OHe⁸⁺ at a bond length of 0.14: a two-sided bound from Temple's inequality, with a James–Coolidge function

Electrons 1 and 2 move around two fixed nuclei on the z axis: A, of charge 8, at z = −0.07, and B, of charge 2, at z = 0.07. Electron 1's distances from them are a₁ and b₁, electron 2's are a₂ and b₂, u is the distance between the electrons, and ∇ acts on the coordinates of both. E is the ground-state energy. In atomic units, without the constant Coulomb energy between A and B,
  H = −∇²/2 + V, with V = −8/a₁ − 8/a₂ − 2/b₁ − 2/b₂ + 1/u.
The task is to bound E from both sides, without a basis set. Proved bounds are rounded outwards at each step, starting from unrounded values, and the window comes from the printed bounds.

Use the prolate spheroidal coordinates λ₁ = (a₁ + b₁)/0.14 and μ₁ = (a₁ − b₁)/0.14, let p₁ = λ₁² − μ₁², and likewise for electron 2, so that V = 1/u − 1000λ₁/(7p₁) − 1000λ₂/(7p₂) + 600μ₁/(7p₁) + 600μ₂/(7p₂). The ground state is unique and positive, so it is a function of λ₁, μ₁, λ₂, μ₂ and u that is symmetric in 1 and 2. With Δ = ∇²,
  |∇λ₁|² = 10000(λ₁² − 1)/(49p₁), |∇μ₁|² = 10000(1 − μ₁²)/(49p₁), |∇u|² = 2, Δλ₁ = 20000λ₁/(49p₁), Δμ₁ = −20000μ₁/(49p₁), Δu = 4/u,
  ∇λ₁·∇u = (λ₁(p₁ − λ₂² − μ₂² + 10000u²/49) + 2λ₂μ₁μ₂)/(2up₁),
  ∇μ₁·∇u = −(μ₁(−p₁ − λ₂² − μ₂² + 10000u²/49) + 2λ₁λ₂μ₂)/(2up₁),
and likewise with 1 and 2 exchanged. The other products of gradients are 0.

Let E₁ be the next level among states of this form. On these states (H − E)(H − E₁) ≥ 0, as no level lies between. For a trial state with mean ⟨H⟩ < E₁ and variance σ² = ⟨H²⟩ − ⟨H⟩², that gives
  ⟨H⟩ − σ²/(E₁ − ⟨H⟩) ≤ E ≤ ⟨H⟩ (Temple's inequality).
E₁ may be replaced by a proved lower bound that is still above ⟨H⟩, but not by a variational estimate, which is too high. So first bound E₁ from below.

Leaving out the repulsion can only lower each level, and leaves sums of two orbital energies. The two orbitals have opposite angular momenta about the axis, and a larger angular momentum costs more. The lowest such state of this form is 1σ², and every other is at least as high as 1σ2σ or 1π².

To bound the orbital energies from below, let T = (k² − ∇²)/2 for one electron, and let −U be its attraction to the nuclei. By the Birman–Schwinger principle, it has as many levels below −k²/2 as kT⁻¹U has eigenvalues above k. For one nucleus of charge Z, that operator's eigenvalues are Z/n, and its eigenfunctions are the Sturmians of shell n, which are hydrogen-like orbitals that all have the exponent k. Keep the shells n ≤ N on each nucleus, and raise its other eigenvalues to Z/(N + 1). The result is the constant 10/(N + 1) plus an operator of finite rank, whose eigenvalues come from the Sturmians' overlaps, such as (1 + kR) exp(−kR) for two 1s Sturmians a distance R apart. Solving for k, separately for each parity in x and y, gives these lower bounds:
  orbital | N = 1 | N = 2 | N = 3
  1σ | −44.61 | −44.07 | −43.92
  2σ | −13.84 | −13.09 | −13.02
  1π | −12.51 | −12.32 | −12.29
Those for N = 3 were verified in interval arithmetic. They give −56.94 for 1σ2σ and −24.58 for 1π², which proves E₁ ≥ −56.94.

Now take ψ = P exp(−S), with P a polynomial and S = α(λ₁ + λ₂) + β(μ₁ + μ₂). Then
  Hψ = (WP + ∇S·∇P − ΔP/2) exp(−S), with W = V + ΔS/2 − |∇S|²/2.
If every term of P has a factor 1 + u/2 or u², the pole 1/u cancels. The variance is the mean square of Hψ/ψ − ⟨H⟩, the deviation of the local energy. The tables of regions show where that is large, but do not steer the search. Each round screens the unused terms in a fixed list of 46, with rough integrals and exponents. It shortlists the three that look best and, at random, up to three that look poorer, optimizes these more accurately, and keeps whichever gives the least σ². From round 4 on, it also keeps the runner-up, not counting near-ties, if that cuts σ² by a further 12% or so. For each state that is kept, P is optimized again after S is rounded. These rounds are only computed, and the last state is then treated rigorously.

Start with S = 0.64(λ₁ + λ₂) + 0.46(μ₁ + μ₂) and P = 1 + u/2.
Then ⟨H⟩ ≈ −82.14 and σ² ≈ 22. Temple's correction is about 22/25 ≈ 0.88.

Round 1. Of five regions, which may overlap, these have the largest shares of the variance:
  region | probability | share of σ² | mean deviation there
  u < 0.2 | 37% | 55% | within ±0.5
  an electron within 0.05 of a nucleus | 13% | 56% | −2
  μ₁μ₂ > 0.4 | 16% | 21% | −3
With the parameters that minimize σ² for each shortlisted term:
  term | its coefficient | ⟨H⟩ | σ²
  (1 + u/2)(μ₁² + μ₂²) | 0.037 | −82.19 | 4.37
  (1 + u/2)(λ₁μ₂² + λ₂μ₁²) | 0.0096 | −82.18 | 8.76
  u²(μ₁ + μ₂) | 0.16 | −82.15 | 21.4
  (1 + u/2)(λ₁μ₁² + λ₂μ₂²) | 0.027 | −82.16 | 8.70
Keep (1 + u/2)(μ₁² + μ₂²). Rounded, S = 0.63(λ₁ + λ₂) + 0.43(μ₁ + μ₂) and P = (1 + u/2)(1 + 0.04(μ₁² + μ₂²)).
Then ⟨H⟩ ≈ −82.19 and σ² ≈ 4.5. Temple's correction is about 4.5/25 ≈ 0.18.

Round 2. Of five regions, which may overlap, these have the largest shares of the variance:
  region | probability | share of σ² | mean deviation there
  u < 0.2 | 35% | 54% | −1.4
  an electron within 0.05 of a nucleus | 12% | 24% | 0.2
  μ₁μ₂ > 0.4 | 16% | 21% | −1.1
With the parameters that minimize σ² for each shortlisted term:
  term | its coefficient | ⟨H⟩ | σ²
  (1 + u/2)(λ₁λ₂μ₁ + λ₁λ₂μ₂) | −0.00099 | −82.19 | 4.24
  u²(λ₁ + λ₂) | −0.043 | −82.21 | 2.81
  u³ | −0.60 | −82.21 | 2.94
  u² | −0.51 | −82.21 | 1.34
Keep u². Rounded, S = 0.623(λ₁ + λ₂) + 0.429(μ₁ + μ₂) and P = (1 + u/2)(1 + 0.04(μ₁² + μ₂²)) − 0.5u².
Then ⟨H⟩ ≈ −82.21 and σ² ≈ 1.4. Temple's correction is about 1.4/25 ≈ 0.056.

Round 3. Of five regions, which may overlap, these have the largest shares of the variance:
  region | probability | share of σ² | mean deviation there
  u < 0.2 | 36% | 53% | −0.3
  an electron within 0.05 of a nucleus | 13% | 36% | −0.2
  μ₁μ₂ > 0.4 | 16% | 21% | 0.1
With the parameters that minimize σ² for each shortlisted term:
  term | its coefficient | ⟨H⟩ | σ²
  u³ | 0.49 | −82.22 | 1.06
  (1 + u/2)(μ₁³ + μ₂³) | 0.0052 | −82.21 | 0.997
  u²(λ₁μ₁ + λ₂μ₂) | no gain (meaning under about 1%)
  (1 + u/2)(μ₁²μ₂ + μ₁μ₂²) | −0.0022 | −82.21 | 1.31
  u⁴ | 0.37 | −82.22 | 1.15
  (1 + u/2)(λ₁μ₂² + λ₂μ₁²) | no gain
Keep (1 + u/2)(μ₁³ + μ₂³). Rounded, S = 0.623(λ₁ + λ₂) + 0.435(μ₁ + μ₂) and P = (1 + u/2)(1 + 0.04(μ₁² + μ₂²) + 0.005(μ₁³ + μ₂³)) − 0.5u².
Then ⟨H⟩ ≈ −82.21 and σ² ≈ 1.0. Temple's correction is about 1.0/25 ≈ 0.040.

Round 4. Of five regions, which may overlap, these have the largest shares of the variance:
  region | probability | share of σ² | mean deviation there
  u < 0.2 | 36% | 55% | −0.2
  an electron within 0.05 of a nucleus | 13% | 27% | −0.2
  μ₁μ₂ > 0.4 | 16% | 28% | 0.2
With the parameters that minimize σ² for each shortlisted term:
  term | its coefficient | ⟨H⟩ | σ²
  u⁴(μ₁ + μ₂) | no gain
  u⁴ | 0.36 | −82.216 | 0.818
  u³(λ₁ + λ₂) | 0.023 | −82.216 | 0.835
  λ₁λ₂(1 + u/2) | no gain
  u²(μ₁³ + μ₂³) | 0.013 | −82.215 | 0.985
  u³ | 0.47 | −82.216 | 0.734
Keep u³. Rounded, S = 0.622(λ₁ + λ₂) + 0.434(μ₁ + μ₂) and P = (1 + u/2)(1 + 0.04(μ₁² + μ₂²) + 0.005(μ₁³ + μ₂³)) − 0.76u² + 0.5u³.
Then ⟨H⟩ ≈ −82.216 and σ² ≈ 0.76. Temple's correction is about 0.76/25 ≈ 0.030.

Round 5. Of five regions, which may overlap, these have the largest shares of the variance:
  region | probability | share of σ² | mean deviation there
  u < 0.2 | 37% | 52% | 0.1
  an electron within 0.05 of a nucleus | 13% | 32% | −0.3
  μ₁μ₂ > 0.4 | 16% | 30% | 0.3
With the parameters that minimize σ² for each shortlisted term:
  term | its coefficient | ⟨H⟩ | σ²
  λ₁λ₂(1 + u/2) | −0.0010 | −82.217 | 0.670
  μ₁μ₂u² | no gain
  (1 + u/2)(λ₁μ₂ + λ₂μ₁) | −0.00082 | −82.217 | 0.719
  (1 + u/2)(λ₁²λ₂ + λ₁λ₂²) | −0.00013 | −82.218 | 0.635
One more, within 2% of the best, is left out of the table.
Keep (1 + u/2)(λ₁²λ₂ + λ₁λ₂²). Rounded, S = 0.62(λ₁ + λ₂) + 0.434(μ₁ + μ₂) and P = (1 + u/2)(1 + 0.04(μ₁² + μ₂²) + 0.005(μ₁³ + μ₂³) − 0.0001(λ₁²λ₂ + λ₁λ₂²)) − 0.8u² + 0.6u³.
Then ⟨H⟩ ≈ −82.217 and σ² ≈ 0.66. Temple's correction is about 0.66/25 ≈ 0.026.

Round 6. With the parameters that minimize σ² for each shortlisted term:
  term | its coefficient | ⟨H⟩ | σ²
  (1 + u/2)(λ₁²μ₁ + λ₂²μ₂) | 0.00057 | −82.219 | 0.589
  u⁴(μ₁ + μ₂) | no gain
  (1 + u/2)(λ₁μ₁ + λ₂μ₂) | 0.0039 | −82.219 | 0.543
  u²(λ₁μ₁ + λ₂μ₂) | no gain
  u²(μ₁² + μ₂²) | −0.034 | −82.218 | 0.576
Keep (1 + u/2)(λ₁μ₁ + λ₂μ₂). Rounded, S = 0.619(λ₁ + λ₂) + 0.436(μ₁ + μ₂) and P = (1 + u/2)(1 + 0.041(μ₁² + μ₂²) + 0.005(μ₁³ + μ₂³) − 0.0001(λ₁²λ₂ + λ₁λ₂²) + 0.004(λ₁μ₁ + λ₂μ₂)) − 0.8u² + 0.6u³.
Then ⟨H⟩ ≈ −82.219 and σ² ≈ 0.55. Temple's correction is about 0.55/25 ≈ 0.022.

Round 7. Of five regions, which may overlap, these have the largest shares of the variance:
  region | probability | share of σ² | mean deviation there
  u < 0.2 | 36% | 55% | within ±0.05
  an electron within 0.05 of a nucleus | 13% | 39% | −0.1
  μ₁μ₂ > 0.4 | 16% | 31% | 0.1
With the parameters that minimize σ² for each shortlisted term:
  term | its coefficient | ⟨H⟩ | σ²
  u²(μ₁ + μ₂) | no gain
  u²(λ₁ + λ₂) | 0.032 | −82.220 | 0.498
  u³(μ₁³ + μ₂³) | no gain
  u³(μ₁² + μ₂²) | −0.055 | −82.219 | 0.500
  u²(μ₁² + μ₂²) | −0.033 | −82.219 | 0.487
  u²(μ₁³ + μ₂³) | 0.011 | −82.219 | 0.534
Keep u²(μ₁² + μ₂²). Rounded, S = 0.619(λ₁ + λ₂) + 0.436(μ₁ + μ₂) and P = (1 + u/2)(1 + 0.043(μ₁² + μ₂²) + 0.006(μ₁³ + μ₂³) − 0.0001(λ₁²λ₂ + λ₁λ₂²) + 0.004(λ₁μ₁ + λ₂μ₂)) − 0.8u² + 0.6u³ − 0.03u²(μ₁² + μ₂²).
Then ⟨H⟩ ≈ −82.219 and σ² ≈ 0.50. Temple's correction is about 0.50/25 ≈ 0.020.

Round 8. With the parameters that minimize σ² for each shortlisted term:
  term | its coefficient | ⟨H⟩ | σ²
  (1 + u/2)(λ₁λ₂μ₁ + λ₁λ₂μ₂) | −0.00068 | −82.220 | 0.445
  (1 + u/2)(λ₁μ₂ + λ₂μ₁) | −0.0013 | −82.220 | 0.454
  u³(λ₁ + λ₂) | no gain
One more, within 2% of the best, is left out of the table.
Keep (1 + u/2)(λ₁λ₂μ₁ + λ₁λ₂μ₂). Rounded, S = 0.619(λ₁ + λ₂) + 0.436(μ₁ + μ₂) and P = (1 + u/2)(1 + 0.043(μ₁² + μ₂²) + 0.006(μ₁³ + μ₂³) − 0.00016(λ₁²λ₂ + λ₁λ₂²) + 0.006(λ₁μ₁ + λ₂μ₂) − 0.0007(λ₁λ₂μ₁ + λ₁λ₂μ₂)) − 0.8u² + 0.64u³ − 0.04u²(μ₁² + μ₂²).
Then ⟨H⟩ ≈ −82.219 and σ² ≈ 0.45. Temple's correction is about 0.45/25 ≈ 0.018.

Round 9. Of five regions, which may overlap, these have the largest shares of the variance:
  region | probability | share of σ² | mean deviation there
  u < 0.2 | 37% | 56% | 0.1
  an electron within 0.05 of a nucleus | 13% | 37% | within ±0.05
  μ₁μ₂ > 0.4 | 16% | 34% | 0.1
With the parameters that minimize σ² for each shortlisted term:
  term | its coefficient | ⟨H⟩ | σ²
  u⁴ | −0.43 | −82.220 | 0.416
  (1 + u/2)(λ₁μ₂² + λ₂μ₁²) | no gain
  u²(λ₁ + λ₂) | 0.033 | −82.220 | 0.400
  λ₁λ₂u² | 0.0047 | −82.220 | 0.414
Keep u²(λ₁ + λ₂). Rounded, S = 0.618(λ₁ + λ₂) + 0.437(μ₁ + μ₂) and P = (1 + u/2)(1 + 0.043(μ₁² + μ₂²) + 0.0059(μ₁³ + μ₂³) − 0.00024(λ₁²λ₂ + λ₁λ₂²) + 0.0064(λ₁μ₁ + λ₂μ₂) − 0.00074(λ₁λ₂μ₁ + λ₁λ₂μ₂)) − 0.9u² + 0.34u³ − 0.035u²(μ₁² + μ₂²) + 0.033u²(λ₁ + λ₂).
Then ⟨H⟩ ≈ −82.219 and σ² ≈ 0.42. Temple's correction is about 0.42/25 ≈ 0.017.

Round 10. With the parameters that minimize σ² for each shortlisted term:
  term | its coefficient | ⟨H⟩ | σ²
  (1 + u/2)(λ₁²μ₂ + λ₂²μ₁) | no gain
  u⁴ | −0.50 | −82.220 | 0.363
  u³(λ₁ + λ₂) | −0.030 | −82.220 | 0.375
  μ₁μ₂u² | −0.046 | −82.220 | 0.376
Keep u⁴. Rounded, S = 0.618(λ₁ + λ₂) + 0.435(μ₁ + μ₂) and P = (1 + u/2)(1 + 0.043(μ₁² + μ₂²) + 0.005(μ₁³ + μ₂³) − 0.00025(λ₁²λ₂ + λ₁λ₂²) + 0.006(λ₁μ₁ + λ₂μ₂) − 0.0007(λ₁λ₂μ₁ + λ₁λ₂μ₂)) − u² + 0.8u³ − 0.03u²(μ₁² + μ₂²) + 0.037u²(λ₁ + λ₂) − 0.5u⁴.
Then ⟨H⟩ ≈ −82.220 and σ² ≈ 0.37. Temple's correction is about 0.37/25 ≈ 0.015.
One more round still finds a gain, but only 10 rounds were planned, so stop here.

For the last state kept, Neumann's expansion of 1/u reduces the integrals to one dimension, where they were enclosed in interval arithmetic. One term of (Hψ)² has a factor 1/u², which that expansion can't treat. It is the square of a vector's component along the line between the electrons, and where they are close it was bounded by the whole vector's square, which adds a little to the variance. The result is ⟨H⟩ ≈ −82.21979 and σ² ≤ 0.373. Temple's correction is at most 0.373/25.2 ≤ 0.0149, which proves −82.2347 ≤ E ≤ −82.2197, a window of 0.015.